Raising a lower bound a few Pauli strings at a time: some out-of-plane π and unpaired electrons of Cr(CO)(CH₃)₂

Cr(CO)(CH₃)₂, trigonal planar at the metal. Its heavy atoms lie in the xz plane. Bond lengths in Å: C2–O 1.15. We keep 4 electrons in 4 atom-centred combinations of ROHF/def2-SVP orbitals of the triplet, and freeze the other 52. They are 1 = py(C2), 2 = py(O), 3 = dxz(Cr), 4 = d(Cr).

Let a_p and b_p remove an up and a down electron from orbital p, and E_pq = a_p†a_q + b_p†b_q. Then H = Σ h_pq E_pq + ½ Σ (pq|rs) (E_pq E_rs − δ_qr E_ps) is defined by these rounded integrals, with h_pq = h_qp and (pq|rs) = (qp|rs) = (rs|pq). Any others are set to zero. That can drop small repulsion integrals, apart from their mean field, which we add to h. With that and the rounding, this H is only a model of the active space. Energies are in millihartree.
h11 = −1379, h22 = −1655, h33 = −1495, h44 = −1504, h12 = −165, h14 = 3, h24 = −2
(11|11) = 620, (11|22) = 383, (11|33) = 302, (11|44) = 282, (22|22) = 829, (22|33) = 197, (22|44) = 174, (33|33) = 637, (33|44) = 634, (44|44) = 751
(12|12) = 7, (13|13) = 3, (14|14) = 2, (34|34) = 26
(11|12) = 2, (22|12) = −4, (33|12) = −15, (33|14) = 2, (44|12) = −16, (44|14) = 2

Number the spin orbitals so that c_p = a_p and c_(p+4) = b_p. The Jordan–Wigner transformation gives each a qubit, with c_j = Z_1⋯Z_(j−1)(X_j + iY_j)/2, so that its occupation is (1 − Z_j)/2. Then H is this sum:
−3370.75 + 54 Z1 + 245 Z2 + 29 Z3 + 26.25 Z4 + 54 Z5 + 245 Z6 + 29 Z7 + 26.25 Z8 − 98.5 Y1Y2 − 98.5 X1X2 − 98.5 Y5Y6 − 98.5 X5X6 + 94 Z1Z2 + 74.75 Z1Z3 + 70 Z1Z4 + 155 Z1Z5 + 95.75 Z1Z6 + 75.5 Z1Z7 + 70.5 Z1Z8 + 49.25 Z2Z3 + 43.5 Z2Z4 + 95.75 Z2Z5 + 207.25 Z2Z6 + 49.25 Z2Z7 + 43.5 Z2Z8 + 152 Z3Z4 + 75.5 Z3Z5 + 49.25 Z3Z6 + 159.25 Z3Z7 + 158.5 Z3Z8 + 70.5 Z4Z5 + 43.5 Z4Z6 + 158.5 Z4Z7 + 187.75 Z4Z8 + 94 Z5Z6 + 74.75 Z5Z7 + 70 Z5Z8 + 49.25 Z6Z7 + 43.5 Z6Z8 + 152 Z7Z8 − Y2Z3Y4 − X2Z3X4 − Y6Z7Y8 − X6Z7X8 − 0.5 Z1Y5Y6 − 0.5 Z1X5X6 + 3.75 Y1Y2Z3 + 4 Y1Y2Z4 − 0.5 Y1Y2Z5 + Y1Y2Z6 + 3.75 Y1Y2Z7 + 4 Y1Y2Z8 − 0.5 Y1Z2Y4 + 3.75 X1X2Z3 + 4 X1X2Z4 − 0.5 X1X2Z5 + X1X2Z6 + 3.75 X1X2Z7 + 4 X1X2Z8 − 0.5 X1Z2X4 + Z2Y5Y6 + Z2X5X6 + 3.75 Z3Y5Y6 + 3.75 Z3X5X6 + 4 Z4Y5Y6 + 4 Z4X5X6 + 3.75 Y5Y6Z7 + 4 Y5Y6Z8 − 0.5 Y5Z6Y8 + 3.75 X5X6Z7 + 4 X5X6Z8 − 0.5 X5Z6X8 + 3 Y1Z2Z3Y4 + 3 X1Z2Z3X4 + 3 Y5Z6Z7Y8 + 3 X5Z6Z7X8 + 1.75 Y1Y2Y5Y6 + 1.75 Y1Y2X5X6 + 1.75 X1X2Y5Y6 + 1.75 X1X2X5X6 + 6.5 Y3Y4Y7Y8 + 6.5 Y3Y4X7X8 + 6.5 X3X4Y7Y8 + 6.5 X3X4X7X8 − 0.5 Y1Z2Z3Y4Z7 − 0.5 Y1Z2Z3Y4Z8 − 0.5 X1Z2Z3X4Z7 − 0.5 X1Z2Z3X4Z8 − 0.5 Z3Y5Z6Z7Y8 − 0.5 Z3X5Z6Z7X8 − 0.5 Z4Y5Z6Z7Y8 − 0.5 Z4X5Z6Z7X8 + 0.75 Y1Z2Y3Y5Z6Y7 + 0.75 Y1Z2Y3X5Z6X7 + 0.75 X1Z2X3Y5Z6Y7 + 0.75 X1Z2X3X5Z6X7 + 0.5 Y1Z2Z3Y4Y5Z6Z7Y8 + 0.5 Y1Z2Z3Y4X5Z6Z7X8 + 0.5 X1Z2Z3X4Y5Z6Z7Y8 + 0.5 X1Z2Z3X4X5Z6Z7X8

E₀ is the lowest energy of this finite-basis H for N↑ = 3 up and N↓ = 1 down electrons. ⟨H⟩ is linear in the moments, the expectation values of Pauli strings. As H is real, we can take the state to be real. Then strings with an odd number of Y's have moment zero, and so do those that change N↑ by an odd number. Minimizing ⟨H⟩ over all values of the moments that meet a chosen set of necessary conditions is a semidefinite program, and gives a lower bound (the moment or sum-of-squares hierarchy, or bootstrap).

The conditions that we impose are:
- Box bounds: every moment is within ±1.
- The square O†O has ⟨O†O⟩ ≥ 0 for every real combination O of the operators in a chosen basis, so that their moment matrix ⟨A†B⟩ is positive semidefinite. The basis can hold 1 and any string that is quadratic in the fermions: a single Z, or X or Y on each of two qubits with Z's between them, times i if it has one Y. The matrix has two blocks: mixed, for those that change N↑ by one, and same-spin, for the others. A moment enters the program when it first appears in H or in a condition, so a larger basis can bring new unknowns. So we test a candidate on the known part of its matrix, leaving out the operators whose products with it are new moments.
- Sum rules: ⟨(2N↑ − 6)P⟩ = ⟨(2N↓ − 2)P⟩ = 0 for every operator P that the basis can hold, where 2N↑ = 4 − Z1 − Z2 − Z3 − Z4 and 2N↓ = 4 − Z5 − Z6 − Z7 − Z8.

This H is small enough to diagonalize, so we do that first. To make a trial state, we take the main kets of the exact lowest state, and optimize and round their amplitudes. This trial state, which we don't normalize, gives an upper bound. Its kets give the qubits in order, with Z = 1 on 0 and Z = −1 on 1.
ψ = 50|01110100⟩ + 37|01111000⟩ + 37|10110100⟩ + 13|10111000⟩
Its energy is U ≈ −4423.136. By the gap we mean U minus the lower bound, and by a gain or loss a rise or fall of the lower bound. We also use E₀ to judge our progress and decide when to stop.

We start with these operators in the basis:
Block same-spin: 1
The bound is then −5266.

At each step we look for single operators or small groups that would rule out the current minimizer, and shortlist them, mainly by cheap estimates that use ψ. We try each candidate by solving again, and keep the one that raises the bound most per operator. Those that we show or work through are picked afterwards: the winner, and a sample that favours large gains and violations. Choices are made before rounding, and ties or very near ties are broken arbitrarily. Gains, losses and computed bounds follow from the rounded gaps, so a very small gain or loss shows as zero. Moments, matrix entries, weights and other diagnostics are each rounded from unrounded values, so they can disagree in the last digits, or show as zero when small. Numbers are computed in floating point unless they are called proved. Proved bounds are rounded outwards, and the windows between them come from the printed numbers. By the minimizer we mean the optimal moments, taken near their analytic centre if they aren't unique.

In tables, O combines the new operators, and perhaps some already in the basis, so that its square has a negative average at the minimizer.

Steps 1 to 7, showing only what we keep:
step | gap | add | O | ⟨O†O⟩ | in ψ | gain
1 | 843 | Z2, Z6 | Z2 + 0.7 Z6 + 0.7 | −0.82 | 0.94 | 123
2 | 720 | Z1, Z5 | Z1 + Z5 + 0.9 Z2 + 0.9 Z6 | −6.8 | 0.02 | 467
3 | 252.8 | iY5X6 | Z5 − 0.7 iY5X6 + 0.6 Z1 − 0.5 | −0.82 | 0.19 | 95.8
4 | 157.0 | iY1X2 | Z2 + 0.7 iY1X2 + 0.7 | −0.71 | 0.17 | 64.8
5 | 92.2 | Y1Y2 | Y1Y2 − Z5 − Z6 | −2.9 | 1.0 | 11.6
6 | 80.6 | X1X2 | X1X2 − Z5 − Z6 | −3.0 | 1.0 | 7.3
7 | 73.3 | Y5Y6 | Y1Y2 + Y5Y6 − 0.9 | −2.2 | 1.2 | 8.0

The dual solution is a certificate: it writes ⟨H⟩ as the bound plus nonnegative terms, such as weighted squares. A term's slack is its value in ψ, so the slacks add up to the gap and show where the bound, or ψ, falls short. In a tight certificate, an operator's square can therefore have a large weight only if the operator nearly annihilates ψ. A certificate's split into squares isn't unique, so squares that we quote in different places can come from different splits.

Step 8. The gap is 65.3. We try 27 candidates, and show 10.
Terms with most slack, taking at most one from each block: 6.5(1 + ⟨Y3Y4Y7Y8⟩) has 7; 6.5(1 + ⟨Y3Y4X7X8⟩) has 7.
The off-diagonal moments that lower the minimizer's energy most, relative to ψ, are ⟨Y3Y4Y7Y8⟩ = −1 (0.00 in ψ; coefficient 6.5 in ⟨H⟩, counting every term with this moment), ⟨Y3Y4X7X8⟩ = −1 (0.00 in ψ; coefficient 6.5 in ⟨H⟩), ⟨X3X4Y7Y8⟩ = −1 (0.00 in ψ; coefficient 6.5 in ⟨H⟩) and ⟨X3X4X7X8⟩ = −1 (0.00 in ψ; coefficient 6.5 in ⟨H⟩).
add | O | ⟨O†O⟩ | in ψ | gain
iY1Z2Z3X4 | iY1Z2Z3X4 + 0.9 Y1Y2 + 0.8 Z1 − 0.7 | −2.0 | 1.4 | 5.9
Y1Z2Z3Y4 | Y1Z2Z3Y4 + Z5 + Z6 | −3.0 | 1.0 | 5.7
Y1Z2Z3Y4, Y5Z6Z7Y8, iX6Z7Y8 | Y5Z6Z7Y8 + Z6 + 0.8 Y1Z2Z3Y4 + 0.7 iX6Z7Y8 | −4.6 | 1.9 | 12.8
X2Z3X4 | X2Z3X4 + 0.8 Z1 − 0.8 | −1.5 | 1.7 | 3.3
iY5Z6Z7X8 | iY5Z6Z7X8 + 0.9 Y5Y6 + 0.8 Z5 − 0.7 | −2.0 | 1.4 | 5.9
X5X6 | Y1Y2 + X5X6 − 0.9 | −2.2 | 1.2 | 7.1
X5Z6Z7X8 | X5Z6Z7X8 − 0.9 Y5Y6 + 0.9 | −2.3 | 1.2 | 4.8
Y6Z7Y8 | Y6Z7Y8 + 0.9 Y5Y6 − 0.9 | −2.3 | 1.2 | 4.8
Z8 | Z8 + 0.5 Z1 + 0.5 Z5 − 1.1 | −0.76 | 0.42 | 1.1
iX1Z2Z3Z4Y5, X1Z2Z3Z4Z5X6, iY2Z3Z4Z5X6 | iX1Z2Z3Z4Y5 + iY2Z3Z4Z5X6 − 0.9 X1Z2Z3Z4Z5X6 | −2.2 | 1.2 | 2.4
We keep X5X6.

Step 9. The gap is 58.2. We try 26 candidates, and show 14.
(a) The minimizer has ⟨Y6Z7Y8⟩ = 1 (0.00 in ψ; coefficient −1 in ⟨H⟩), ⟨Y5Z7Y8⟩ = −1 (0.00 in ψ; coefficient 0 in ⟨H⟩) and ⟨Y5Y6⟩ = 0.83. For O = Y6Z7Y8 + 0.9 Y5Y6 − 0.9,
⟨O†O⟩ = 2.62 + 1.8⟨Y5Z7Y8⟩ − 1.8⟨Y6Z7Y8⟩ − 1.62⟨Y5Y6⟩ = 2.62 − 1.80 − 1.80 − 1.34 = −2.32, against 1.2 in ψ.
Adding Y6Z7Y8 would bring in the new moments ⟨Y1Y2Y6Z7Y8⟩ and ⟨X1X2Y6Z7Y8⟩, and constrain ⟨Y5Z7Y8⟩, ⟨Y5Z6Z7Y8⟩, ⟨Y6Z7Y8⟩ and ⟨Z5Y6Z7Y8⟩, whose box-bound terms have slack 1 + 1 + 0 + 0 = 2. It gains 5.8.
(b) The minimizer has ⟨Y1Z2Z3Y4⟩ = −1 (0.00 in ψ; coefficient 3 in ⟨H⟩), ⟨Y5Z6Z7Y8⟩ = −1 (0.00 in ψ; coefficient 3 in ⟨H⟩) and ⟨Y1Z2Z3Y4Y5Z6Z7Y8⟩ = −1 (0.00 in ψ; coefficient 0.5 in ⟨H⟩). For O = iY1Z2Z3Z4X5 − Y1Z2Z3Z4Z5Z6Z7Y8 + X4X5,
⟨O†O⟩ = 3 + 2⟨Y5Z6Z7Y8⟩ + 2⟨Y1Z2Z3Y4⟩ + 2⟨Y1Z2Z3Y4Y5Z6Z7Y8⟩ = 3.00 − 2.00 − 2.00 − 2.00 = −3.00, against 3.0 in ψ.
Adding iY1Z2Z3Z4X5, Y1Z2Z3Z4Z5Z6Z7Y8 and X4X5 would constrain ⟨Y1Z2Z3Y4⟩, ⟨Y5Z6Z7Y8⟩ and ⟨Y1Z2Z3Y4Y5Z6Z7Y8⟩, whose box-bound terms have slack 1 + 1 + 1 = 3. They gain 1.0.
Gains from other candidates: iY1Z2Z3X4 → 5.9; Y1Z2Z3Y4 → 5.8; X1Z2Z3X4 → 4.8; iX1Z2Z3Y4 → 5.9; iX2Z3Y4 → 6.3; iY5Z6Z7X8 → 6.0; Y5Z6Z7Y8, iX6Z7Y8 and Z7 → 8.7; iX5Y6 and iY6Z7X8 → 6.5; X5Z6Z7X8 → 4.8; iX5Z6Z7Y8 → 6.0; iX6Z7Y8 → 6.4; Z8 → 1.2.
We keep iX6Z7Y8.

Step 10. The gap is 51.8. We try 27 candidates, and show 8.
The minimizer has ⟨Y1Z2Z3Y4Z5⟩ = −1 (0.00 in ψ; coefficient 0 in ⟨H⟩), ⟨Y1Z2Z3Y4Z6⟩ = −1 (0.00 in ψ; coefficient 0 in ⟨H⟩) and ⟨Z5Z6⟩ = −1.00. For O = Y1Z2Z3Y4 + Z5 + Z6,
⟨O†O⟩ = 3 + 2⟨Y1Z2Z3Y4Z5⟩ + 2⟨Y1Z2Z3Y4Z6⟩ + 2⟨Z5Z6⟩ = 3.00 − 2.00 − 2.00 − 2.00 = −3.00, against 1.0 in ψ.
Adding Y1Z2Z3Y4 would bring in the new moments ⟨Y1Z2Z3Y4Y5Y6⟩ and ⟨Y1Z2Z3Y4X5X6⟩, and constrain ⟨Y1Z2Z3Y4⟩, ⟨Y1Z3Y4⟩, ⟨Y1Z2Z3Y4Z5⟩, ⟨Y1Z2Z3Y4Z6⟩ and 2 more, whose box-bound terms have slack 1 + 1 + 1 + 1 + 1 = 5. It gains 5.6.
Other candidates:
add | O | ⟨O†O⟩ | in ψ | gain
iY1Z2Z3X4 | iY1Z2Z3X4 + 0.9 Y1Y2 + 0.8 Z1 − 0.6 | −1.9 | 1.5 | 5.8
X1Z2Z3X4 | X1Z2Z3X4 + Z5 + Z6 | −3.0 | 1.0 | 4.7
iX1Z2Z3Y4 | iX1Z2Z3Y4 − 0.8 iY1X2 − 0.8 X1X2 | −1.5 | 1.7 | 5.7
Y2Z3Y4 | Y2Z3Y4 + 0.8 Z1 − 0.8 | −1.5 | 1.7 | 5.5
iX2Z3Y4 | Z2 + iX2Z3Y4 + 0.6 Z1 + 0.6 Y1Y2 | −1.7 | 1.5 | 6.0
iX2Z3Y4, Z4, X5Z6Z7X8 | Z2 − Z4 + 0.8 iX2Z3Y4 + 0.8 X5Z6Z7X8 | −5.0 | 2.4 | 8.6
iY1Z2Z3Z4Z5Z6X7, Y1Z2Z3Z4Z5Z6Y7, X3Z4X5 | Y1Z2Z3Z4Z5Z6Y7 − 0.7 iY1Z2Z3Z4Z5Z6X7 − 0.7 X3Z4X5 | −0.82 | 0.58 | 0.7
We keep iX2Z3Y4.

Step 11. The gap is 45.8. We try 26 candidates, and show 4.
Terms with most slack: 6.5(1 + ⟨Y3Y4Y7Y8⟩) has 7; 6.5(1 + ⟨Y3Y4X7X8⟩) has 7; 6.5(1 + ⟨X3X4Y7Y8⟩) has 7.
Off the diagonal, the energy is lowered most by ⟨Y3Y4Y7Y8⟩ = −1 (0.00 in ψ; coefficient 6.5 in ⟨H⟩), ⟨Y3Y4X7X8⟩ = −1 (0.00 in ψ; coefficient 6.5 in ⟨H⟩) and ⟨X3X4Y7Y8⟩ = −1 (0.00 in ψ; coefficient 6.5 in ⟨H⟩).
Gains from some candidates: Y1Z2Z3Y4, X1Z2Z3X4 and X5Z6Z7X8 → 4.5; X1Z2Z3X4 → 1.4; X1Z2Z3X4, Y5Z6Z7Y8 and X5Z6Z7X8 → 4.2; Y1Z2Z3Z4Y5, iY3Z4Z5Z6X7 and X3Z4Z5Z6X7 → 0.7.
A larger group can help where its members can't. So when progress is slow, we may also add many of a block's operators at once, and repeatedly drop those that the certificate needs least. Of the groups along the way that are small enough for one step (never over 14) and keep over 15% of the gain that the pruning starts with, we take the one that gains most per operator. Blocks that lack fewer than four operators are left out. A dash means that the operators added gain too little to be worth pruning, or that pruning left no such group. In blocks same-spin and mixed the pruning starts from only 40 of the missing operators.
block | missing operators | gain from all | group left by pruning | its gain | per operator
same-spin | 44 | 38.9 | iX1Y2, X1Z2Z3X4, iX1Z2Z3Y4, X2X3, iX2Y3, iY3X4, Y3Y4, X3X4, iX3Y4, iX5Y6 | 2.0 | 0.20
mixed | 64 | 43.4 | iY2Z3Z4Z5Z6X7, Y2Z3Z4Z5Z6Y7, iY2Z3Z4Z5Z6Z7X8, Y2Z3Z4Z5Z6Z7Y8, X2Z3Z4X5, iX2Z3Z4Y5, X2Z3Z4Z5Z6X7, iX2Z3Z4Z5Z6Y7, X2Z3Z4Z5Z6Z7X8, iX2Z3Z4Z5Z6Z7Y8 | 1.8 | 0.18
We keep Y1Z2Z3Y4, X1Z2Z3X4 and X5Z6Z7X8.

Step 12. The gap is 41.3. We try 22 candidates, and show 10.
The minimizer has ⟨X1Z2X3Y5Z6Y7⟩ = −1 (0.00 in ψ; coefficient 0.75 in ⟨H⟩) and ⟨Z3⟩ = −1. For O = iY3Z4X5 + 0.7 iX1Z2Z3Z4Z5Z6Y7 − 0.7 X3Z4X5,
⟨O†O⟩ = 1.98 + 1.4⟨X1Z2X3Y5Z6Y7⟩ + 1.4⟨Z3⟩ = 1.98 − 1.40 − 1.40 = −0.82, against 0.58 in ψ.
Adding iX1Z2Z3Z4Z5Z6Y7, iY3Z4X5 and X3Z4X5 would constrain ⟨X1Z2X3Y5Z6Y7⟩, whose box-bound term has slack 0.8. They gain 0.7.
Other candidates:
add | O | ⟨O†O⟩ | in ψ | gain
iY2Z3X4 | X1Z2Z3X4 + 0.8 X5Z6Z7X8 − 0.7 iY2Z3X4 | −0.55 | 0.92 | 0.7
Y2Z3Y4 | X1Z2Z3X4 + 0.9 Y2Z3Y4 − 0.5 Y1Z2Z3Y4 | −0.29 | 0.077 | 0.3
X2Z3X4 | Y1Z2Z3Y4 + 0.9 X2Z3X4 − 0.5 X1Z2Z3X4 | −0.29 | 0.077 | 0.2
Z3 | Z3 − 0.9 Z5 + 0.6 iY5X6 + 1.1 | −0.81 | 0.17 | 0.9
Y5Z6Z7Y8 | Z1 + Z2 + Y5Z6Z7Y8 | −2.5 | 1.0 | 1.8
Y6Z7Y8 | iY5X6 + 0.9 Z6 + 0.6 Y5Y6 − 0.4 Z1 − 0.3 X5Z6Z7X8 + 0.3 Y6Z7Y8 | −0.036 | 0.033 | 0.4
Y6Z7Y8, X6Z7X8 | iX6Z7Y8 + 0.9 X6Z7X8 + 0.5 Y6Z7Y8 | −0.29 | 0.22 | 1.1
Z7 | Z7 − 0.7 Z1 + 0.7 Z6 | −0.93 | 0.76 | 1.6
Z8 | Z8 − 0.5 Z2 − 0.5 Z6 − 1.1 | −0.76 | 0.42 | 1.6
We keep Y5Z6Z7Y8.

Step 13. The gap is 39.5. We try 22 candidates, and show 10.
(a) The minimizer has ⟨Z2Z7⟩ = −1 (−0.43 in ψ), ⟨Z6Z7⟩ = −1 (−0.43 in ψ) and ⟨Z2Z6⟩ = −0.12. For O = Z7 + 0.7 Z2 + 0.7 Z6,
⟨O†O⟩ = 1.98 + 1.4⟨Z2Z7⟩ + 1.4⟨Z6Z7⟩ + 0.98⟨Z2Z6⟩ = 1.98 − 1.40 − 1.40 − 0.12 = −0.94, against 0.76 in ψ.
Adding Z7 would constrain ⟨Z6Z7⟩, ⟨Z1Z7⟩ and ⟨Z2Z7⟩, whose box-bound terms have slack 0.8 + 0.4 + 0.1 = 1.3. It gains 2.1.
(b) The minimizer has ⟨Z6Z8⟩ = 0.13 (−0.43 in ψ), ⟨Z4Z6⟩ = 1 (0.43 in ψ), ⟨Z4Z7⟩ = −1, ⟨Z4Z8⟩ = −1 and ⟨Z7Z8⟩ = 1. For O = Z6 − Z8 − 0.8 Z4 + 0.8 Z7,
⟨O†O⟩ = 3.28 − 2⟨Z6Z8⟩ − 1.6⟨Z4Z6⟩ + 1.6⟨Z6Z7⟩ + 1.6⟨Z4Z8⟩ − 1.6⟨Z7Z8⟩ − 1.28⟨Z4Z7⟩ = 3.28 (diagonal) − 5.38 (cross terms) = −2.10, against 0.84 in ψ.
Adding Z4, Z7 and Z8 would constrain ⟨Z6Z7⟩, ⟨Z4Z6⟩, ⟨Z1Z7⟩ and ⟨Z2Z7⟩, whose box-bound terms have slack 0.8 + 0.4 + 0.4 + 0.1 = 1.7. They gain 2.9, and separately they gain 0.9, 2.1 and 2.1.
Gains from other candidates: Y2Z3Y4 → 0.2; Z3 → 0.9; Z4 → 0.9; Y6Z7Y8 → 0.6; Z8 → 2.1; iY3Z4Z5Z6X7, X3Z4Z5Z6X7 and iX4Z5Z6Z7Y8 → 5.3; iY3Z4Z5Z6Z7X8, X3Z4Z5Z6Z7X8 and iX4Z5Z6Y7 → 5.3; Y3Z4Z5Z6Z7Y8, iX3Z4Z5Z6Z7Y8 and X4Z5Z6X7 → 5.3.
We keep Z7. To see why Z7 and the constant go together, note that Z7|01110100⟩ = |01110100⟩. So this ket of ψ is annihilated by Z7 − 1. Its square averages to 0 in ψ, against 1.0 for Z7 alone. The new certificate has Z7 in the square of Z7 + 0.53 Z6 + 0.52 Z5 − 0.99 + …, with weight 100.

Step 14. The gap is 37.4. We try 20 candidates, and show 9.
add | O | ⟨O†O⟩ | in ψ | gain
iY1Z2Z3X4 | iY1Z2Z3X4 − 0.9 iX2Z3Y4 + 0.7 X1Z2Z3X4 + 0.5 X5Z6Z7X8 | −0.44 | 0.39 | 0.6
Y2Z3Y4 | X1Z2Z3X4 + 0.9 Y2Z3Y4 − 0.5 Y1Z2Z3Y4 | −0.28 | 0.077 | 0.2
X2Z3X4 | Y1Z2Z3Y4 + 0.9 X2Z3X4 − 0.5 X1Z2Z3X4 | −0.28 | 0.077 | 0.2
Z3 | Z7 + 0.9 Z3 + 0.8 Z6 + 0.5 iY5X6 | −0.64 | 0.14 | 0.8
Y3Y4, X3X4, X7X8 | Y3Y4 + X3X4 + X7X8 | −3.0 | 1.0 | 11.9
Y3Y4, Y7Y8, X7X8 | Y3Y4 + Y7Y8 + X7X8 | −3.0 | 1.0 | 12.6
X3X4, Y7Y8, X7X8 | X3X4 + Y7Y8 + X7X8 | −3.0 | 1.0 | 12.6
Z4 | Z4 + 0.7 Y5Y6 − 0.7 Z6 | −0.82 | 0.17 | 0.8
iY3Z4Z5Z6X7, X3Z4Z5Z6X7, iX4Z5Z6Z7Y8 | iY3Z4Z5Z6X7 − 0.7 X3Z4Z5Z6X7 + 0.7 iX4Z5Z6Z7Y8 | −0.82 | 0.58 | 5.6
We keep Y3Y4, Y7Y8 and X7X8.

Step 15. The gap is 24.81. We try 30 candidates, and show 6.
Off the diagonal, the energy is lowered most by ⟨X3X4Y7Y8⟩ = −1 (0.00 in ψ; coefficient 6.5 in ⟨H⟩), ⟨X3X4X7X8⟩ = −1 (0.00 in ψ; coefficient 6.5 in ⟨H⟩), ⟨Y1Z2Y3Y5Z6Y7⟩ = −1 (0.00 in ψ; coefficient 0.75 in ⟨H⟩) and ⟨Y1Z2Y3X5Z6X7⟩ = −1 (0.00 in ψ; coefficient 0.75 in ⟨H⟩).
add | O | ⟨O†O⟩ | in ψ | gain
iY1Z2Z3X4 | iY1Z2Z3X4 − 0.9 iX2Z3Y4 + 0.7 X1Z2Z3X4 + 0.5 X5Z6Z7X8 | −0.44 | 0.39 | 0.63
X3X4 | X3X4 + Y7Y8 + X7X8 | −3.0 | 1.0 | 13.40
iX3Y4 | Y3Y4 + iX3Y4 + 0.9 Y7Y8 + 0.9 X7X8 | −0.17 | 0 | 0.40
Z4 | Z4 + 0.7 Y5Y6 − 0.7 Z6 | −0.82 | 0.17 | 0.94
iY5Z6Z7X8 | iY5Z6Z7X8 + X5Z6Z7X8 + 0.8 X1Z2Z3X4 + 0.8 iX6Z7Y8 | −0.26 | 1.0 | 0.03
iY3Z4Z5Z6X7, X3Z4Z5Z6X7, Y4Z5Z6Z7Y8 | X3Z4Z5Z6X7 − 0.7 iY3Z4Z5Z6X7 − 0.7 Y4Z5Z6Z7Y8 | −0.82 | 0.58 | 5.47
We keep X3X4. Note that X3X4|01110100⟩ = −Y3Y4|01110100⟩. So this ket of ψ is annihilated by X3X4 + Y3Y4. Its square averages to 0 in ψ, against 1.0 for X3X4 alone. The new certificate has X3X4 in the square of Y7Y8 + X7X8 + 0.52 Y3Y4 + 0.52 X3X4, with weight 6.3, and its cross terms with X3X4 supply all of the coefficient 6.5 of ⟨X3X4X7X8⟩ in ⟨H⟩.

Step 16. The gap is 11.41. We try 30 candidates, and show 7.
Terms with most slack: the square of Z2 + 0.98 Z6 + 0.69 iY1X2 + 1.04 + … with weight 63 has 6.1.
Off the diagonal, the energy is lowered most by ⟨Y1Z2Y3Y5Z6Y7⟩ = −1 (0.00 in ψ; coefficient 0.75 in ⟨H⟩), ⟨Y1Z2Y3X5Z6X7⟩ = −1 (0.00 in ψ; coefficient 0.75 in ⟨H⟩) and ⟨X1Z2X3Y5Z6Y7⟩ = −1 (0.00 in ψ; coefficient 0.75 in ⟨H⟩).
add | O | ⟨O†O⟩ | in ψ | gain
iX1Z2Z3Y4 | X1Z2Z3X4 − 0.8 iX1Z2Z3Y4 + 0.6 X5Z6Z7X8 | −0.59 | 0.40 | 0.66
iY2Z3X4 | X1Z2Z3X4 − 0.7 iY2Z3X4 + 0.7 X5Z6Z7X8 | −0.34 | 0.77 | 0.42
Z3 | Z7 + 0.9 Z3 + 0.8 Z6 + 0.5 iY5X6 | −0.64 | 0.14 | 0.85
Z4 | Z4 + 0.7 Y5Y6 − 0.7 Z6 | −0.82 | 0.17 | 0.85
X6Z7X8 | X6Z7X8 + iX6Z7Y8 − 0.7 Z5 − 0.7 Z6 − 0.1 iX2Z3Y4 | −0.039 | 0.010 | 0.05
iY1Z2Z3Z4Z5Z6X7, Y1Z2Z3Z4Z5Z6Y7, X3Z4X5 | Y1Z2Z3Z4Z5Z6Y7 − 0.7 iY1Z2Z3Z4Z5Z6X7 − 0.7 X3Z4X5 | −0.82 | 0.58 | 0.72
X1Z2Z3Z4Z5Z6X7, iX1Z2Z3Z4Z5Z6Y7, iY3Z4X5 | iX1Z2Z3Z4Z5Z6Y7 + 0.7 X1Z2Z3Z4Z5Z6X7 + 0.7 iY3Z4X5 | −0.82 | 0.58 | 0.72
We keep Z3. Note that Z3|01110100⟩ = −|01110100⟩. So this ket of ψ is annihilated by Z3 + 1. Its square averages to 0 in ψ, against 1.0 for Z3 alone. The new certificate has Z3 in the square of Z3 + 0.73 Z2 + 0.72 Z1 + 0.66 + …, with weight 42.

Step 17. The gap is 10.56. We try 29 candidates, and show 7.
Gains from some candidates: X1Z2X3, Y5Z6Y7 and X5Z6X7 → 0.71; X1Z2X3, X5Z6X7 and iX5Z6Y7 → 0.75; iX1Z2Z3Y4 → 0.44; iY5Z6Z7X8 → 0.05; iX5Z6Z7Y8 → 0.27; iY1Z2Z3Z4Z5Z6X7, Y1Z2Z3Z4Z5Z6Y7 and X3Z4X5 → 0.73; X1Z2Z3Z4Z5Z6X7, iX1Z2Z3Z4Z5Z6Y7 and iY3Z4X5 → 0.73.
We again add many operators at once and prune them. In block mixed the pruning starts from only 40 of the missing operators.
block | missing operators | gain from all | group left by pruning | its gain | per operator
same-spin | 34 | 3.62 | Y1Z2Y3, iX1Y2, X1Z2X3, iY5Z6X7, Y5Z6Y7, iY5Z6Z7X8, iX5Y6, X5Z6X7, iX5Z6Y7, iX5Z6Z7Y8 | 3.52 | 0.35
mixed | 64 | 10.45 | iY1Z2Z3Z4X5, iY2Z3Z4X5, Y2Z3Z4Y5, X2Z3Z4X5, iX2Z3Z4Y5 | 4.76 | 0.95
We keep iY1Z2Z3Z4X5, iY2Z3Z4X5, Y2Z3Z4Y5, X2Z3Z4X5 and iX2Z3Z4Y5.

With 27 operators added, the bound is −4428.94 and the gap is 5.80. We stop here to keep the program small.

Gains from completing one block: same-spin → 4.46; mixed → 5.69.
Putting every allowed operator into the basis would leave a gap of 0.107.

To see which of the first 16 choices still matter, we take each out of the final basis in turn:
operators | gain when added | loss if removed now
Z2, Z6 | 123 | 342
Z1, Z5 | 467 | 256.7
iY5X6 | 95.8 | 13.80
iY1X2 | 64.8 | 14.53
Y1Y2 | 11.6 | 17.08
X1X2 | 7.3 | 12.56
Y5Y6 | 8.0 | 7.54
X5X6 | 7.1 | 8.67
iX6Z7Y8 | 6.4 | 0.37
iX2Z3Y4 | 6.0 | 0.41
Y1Z2Z3Y4, X1Z2Z3X4, X5Z6Z7X8 | 4.5 | 6.43
Y5Z6Z7Y8 | 1.8 | 2.19
Z7 | 2.1 | 2.68
Y3Y4, Y7Y8, X7X8 | 12.6 | 26.0
X3X4 | 13.40 | 13.35
Z3 | 0.85 | 1.89

A cheaper search takes the candidate with the highest score per operator at each step, without trying the others. Let −v be the lowest eigenvalue that the candidate's block would have at the minimizer, and s the average in ψ of that eigenvector's square. From the same start, each score picks up to 15 operators, and stops sooner if it finds no candidate that fits. These are its picks, and the gap after each:
By the violation v: Y1Z2Z3Y4, Y5Z6Z7Y8 and X5Z6Z7X8 → 838; X1Z2Z3X4 → 837; Z6 → 835; Z3 → 827; Z4 → 660; Y1Y2 → 596; Y5Y6 → 582; X1X2 → 557; X5X6 → 549; Z5 → 361; Z1 → 159.8; Z7 → 158.1; Y2Z3Y4 → 157.1.
By the relative violation v/(v + s): iY1X2 and Y1Y2 → 730; iX1Y2 → 600; X1X2 → 592; Z4 → 592; Z3 → 560; Z7 → 480; Y5Y6 → 460; X5X6 → 451; Z5 → 337; iY5X6 → 289.5; Z1 → 266.6; Z8 → 55.9; Y6Z7Y8 → 49.4; X5Z6Z7X8 → 47.9.
By their product v²/(v + s): Y5Y6, X5Z6Z7X8 and Y6Z7Y8 → 839; Y1Y2 → 836; X5X6 → 830; X1X2 → 823; Z8 → 822; Z7 → 770; Z2 → 483; Z6 → 448; Z1 → 168.3; Y1Z2Z3Y4 → 161.9; X1Z2Z3X4 → 160.4; Y5Z6Z7Y8 → 158.5; Z4 → 157.1.
The search above left 41.3 after 15 operators.

The sum-of-squares certificate for the conditions that we chose, rounded to rational numbers and verified in exact arithmetic, proves E₀ ≥ −4428.94. These are some of its main squares:
weight | operator | slack
186 | Z6 + 0.83 Z2 + 0.69 Z5 + 0.46 Z1 + … | 0.9
89 | iY5X6 − 0.93 Z5 − 0.42 Z1 + 0.36 X5X6 + … | 0.03
75 | X2Z3Z4X5 − 0.71 iY1Z2Z3Z4X5 − 0.61 iY2Z3Z4X5 + 0.41 Y2Z3Z4Y5 + … | 0.2
29 | Z3 + 0.59 Z1 + 0.49 Z2 + 0.93 + … | 0.2
28 | iY1X2 − 0.65 Z1 + 0.45 Y1Y2 + 0.47 + … | 0.6
19 | Y7Y8 + X7X8 + 0.17 Y3Y4 + 0.17 X3X4 | 0
Note that Z6|01110100⟩ = −Z5|01110100⟩. So this ket of ψ is annihilated by Z6 + Z5. Its square averages to 0 in ψ, against 1.0 for Z6 alone.

With the trial state, we have proved −4428.94 ≤ E₀ ≤ −4423.13, a window of 5.81. Our earlier diagonalization gave E₀ ≈ −4423.24, so the lower bound is off by 5.70 and the upper by 0.11.